A one-dimensional cluster A₃BC with contact forces

The real line holds three bosons A of mass 1, one particle B of mass 2 and one particle C of mass 5. H = Σpᵢ²/2mᵢ + Σgᵢⱼδ(xᵢ − xⱼ) over ten pairs (ħ = 1), where g(AA) = −2, g(AB) = −1, g(AC) = −2 and g(BC) = −2. Is A₃BC stable, and where is the bottom E of its spectrum?

Decimal bounds, including those on the margin of stability, are rounded outwards (lower ones down, upper ones up). Percentages come from the printed bounds.

A pair of reduced mass μ has the cusp exp(−κ|x|), with κ = −μg: κ(AA) = 2 × 1/2 = 1, κ(AB) = 1 × 2/3 = 2/3, κ(AC) = 2 × 5/6 = 5/3 and κ(BC) = 2 × 10/7 = 20/7. So A₂ is bound at −½ × 1 × 2 = −1, AB is bound at −½ × 2/3 × 1 = −1/3, AC is bound at −½ × 5/3 × 2 = −5/3 and BC is bound at −½ × 20/7 × 2 = −20/7.

Hall–Post: the internal kinetic energy is the sum of the pairs' relative ones with weights (mᵢ + mⱼ)/10, and each weight divides that pair's energy. That gives E ≥ −3 × 1/(1/5) − 3 × (1/3)/(3/10) − 3 × (5/3)/(3/5) − (20/7)/(7/10) = −4520/147 ≥ −30.7483.

Barta: E is at least the least Hψ/ψ of any positive ψ. The product ψ of the ten cusps cancels every δ, and decays in each gap at the rate a = Σκ of the pairs spanning it. With vᵢ = −∂ᵢ ln ψ/mᵢ, the ten orderings up to reflection have
ordering | a | v | Hψ/ψ = −Σ½mv² | probability, rounded to sum to 1
AAABC | 13/3, 20/3, 7, 55/7 | −13/3, −7/3, −1/3, −3/7, 11/7 | −389/21 | 0.0872
AAACB | 13/3, 20/3, 7, 34/7 | −13/3, −7/3, −1/3, 3/7, 17/7 | −389/21 | 0.1411
AABAC | 13/3, 20/3, 62/7, 55/7 | −13/3, −7/3, −23/21, 1, 11/7 | −1259/63 | 0.0689
AABCA | 13/3, 20/3, 62/7, 13/3 | −13/3, −7/3, −23/21, 19/21, 13/3 | −1559/63 | 0.1249
AACAB | 13/3, 20/3, 55/7, 34/7 | −13/3, −7/3, −5/21, 3, 17/7 | −1427/63 | 0.1257
AACBA | 13/3, 20/3, 55/7, 13/3 | −13/3, −7/3, −5/21, 37/21, 13/3 | −1559/63 | 0.1409
ABAAC | 13/3, 55/7, 62/7, 55/7 | −13/3, −37/21, −1, 1, 11/7 | −59/3 | 0.0585
ABACA | 13/3, 55/7, 62/7, 13/3 | −13/3, −37/21, −1, 19/21, 13/3 | −171/7 | 0.1060
ACAAB | 13/3, 62/7, 55/7, 34/7 | −13/3, −19/21, 1, 3, 17/7 | −67/3 | 0.0946
BAAAC | 34/7, 55/7, 62/7, 55/7 | −17/7, −3, −1, 1, 11/7 | −123/7 | 0.0522
The least value, in AABCA and AACBA, proves E ≥ −1559/63 ≥ −24.7461. The probabilities go as 1/Πa, and averaging with their unrounded values gives E ≤ −21.8008.

The v need not be a gradient. Squaring ∂ᵢ + mᵢvᵢ proves E ≥ −max Σ½mv² whenever the separation speeds of two neighbours, before and after their exchange, add up to at least −2g: 4 for AA, 2 for AB, 4 for AC and 4 for BC. The optimum rounds to this, with v reversed and negated in mirror images.
ordering | v | Σ½mv²
AAABC | −4.65, −2.65, −0.65, −0.29, 1.71 | 21.9281
AAACB | −4.66, −2.66, −0.66, 0.57, 2.57 | 22.03055
AABAC | −4.48, −2.48, −1.1, 0.54, 1.73 | 21.94845
AABCA | −4.24, −2.24, −1.03, 0.96, 3.77 | 21.96895
AACAB | −4.33, −2.33, −0.19, 2.58, 2.53 | 21.90825
AACBA | −4.2, −2.2, −0.21, 1.8, 3.85 | 22.0015
ABAAC | −4.32, −1.94, −1.32, 0.68, 1.77 | 22.02945
ABACA | −4.06, −1.83, −1.04, 0.97, 3.88 | 22.01095
ACAAB | −4.02, −0.99, 0.87, 2.87, 2.64 | 21.99695
BAAAC | −2.78, −3.16, −1.16, 0.84, 1.81 | 21.93705
In AACBA, for instance, AA has 2 × 2 = 4, AC has 1.99 + 2.01 = 4 with ACABA, CB has 2.01 + 1.99 = 4 with AABCA and BA has 2.05 − 0.05 = 2 with AACAB. Hence E ≥ −22.03055.

For an upper bound, let the rate in a gap depend freely on the two groups that it separates: a = 4.2 for A–A₂BC, 5.1 for B–A₃C, 8.3 for C–A₃B, 6.7 for A₂–ABC, 7.9 for AB–A₂C, 8.9 for AC–A₂B and 7.5 for BC–A₃.
ordering | probability | v | Σ½mv² | contacts Σga
AAABC | 0.0804 | −4.2, −2.5, −0.8, −0.4, 1.66 | 19.31 | −8.4 − 13.4 − 7.5 − 16.6 = −45.9
AAACB | 0.1309 | −4.2, −2.5, −0.8, 0.48, 2.55 | 19.34 | −8.4 − 13.4 − 15 − 10.2 = −47
AABAC | 0.0678 | −4.2, −2.5, −1.1, 0.6, 1.66 | 20.22 | −8.4 − 6.7 − 8.9 − 16.6 = −40.6
AABCA | 0.1339 | −4.2, −2.5, −1.1, 0.94, 4.2 | 24.18 | −8.4 − 6.7 − 17.8 − 8.4 = −41.3
AACAB | 0.1242 | −4.2, −2.5, −0.24, 2.8, 2.55 | 22.51 | −8.4 − 13.4 − 15.8 − 5.1 = −42.7
AACBA | 0.1509 | −4.2, −2.5, −0.24, 1.85, 4.2 | 24.33 | −8.4 − 13.4 − 15.8 − 4.2 = −41.8
ABAAC | 0.0575 | −4.2, −1.85, −1, 0.6, 1.66 | 19.81 | −4.2 − 7.9 − 17.8 − 16.6 = −46.5
ABACA | 0.1136 | −4.2, −1.85, −1, 0.94, 4.2 | 23.77 | −4.2 − 7.9 − 17.8 − 8.4 = −38.3
ACAAB | 0.0935 | −4.2, −0.94, 1, 2.8, 2.55 | 21.95 | −8.4 − 17.8 − 15.8 − 5.1 = −47.1
BAAAC | 0.0473 | −2.55, −2.8, −1, 0.6, 1.66 | 17.99 | −5.1 − 15.8 − 17.8 − 16.6 = −55.3
The unrounded entries give E ≤ −21.8761, and sums of 3, 8 and 24 such functions, with identical particles told apart and then symmetrized, give −21.9041, −21.9168 and −21.9225 (2.6 s).

Against E ≤ −21.9225, relative gaps are 40% for Hall–Post, 13% for Barta and 0.26% for the unrounded v, whose bound is −21.9795 (20 ms). Uncertified, the optimum's multipliers (and the trial state) give probability 0.166 (0.158) to AACBA, 0.144 (0.138) to AABCA and 0.120 (0.127) to AAACB, the trial state's three likeliest orderings, while ⟨δ⟩ is 2.16 (2.14) for AA, 2.20 (2.20) for AB, 2.83 (2.83) for AC and 3.70 (3.72) for BC.

The same bound on the fragments gives thresholds of at least −13.3921 for B + A₃C, at least −11.9461 for A + A₂BC, at least −6.8979 for A₂ + ABC, −48/7 for BC + A₃, at least −6.5009 for C + A₃B, at least −6.1322 for AB + A₂C and at least −3.8339 for AC + A₂B. So A₃BC is stable, by at least 8.5304, or about 39% of |E|.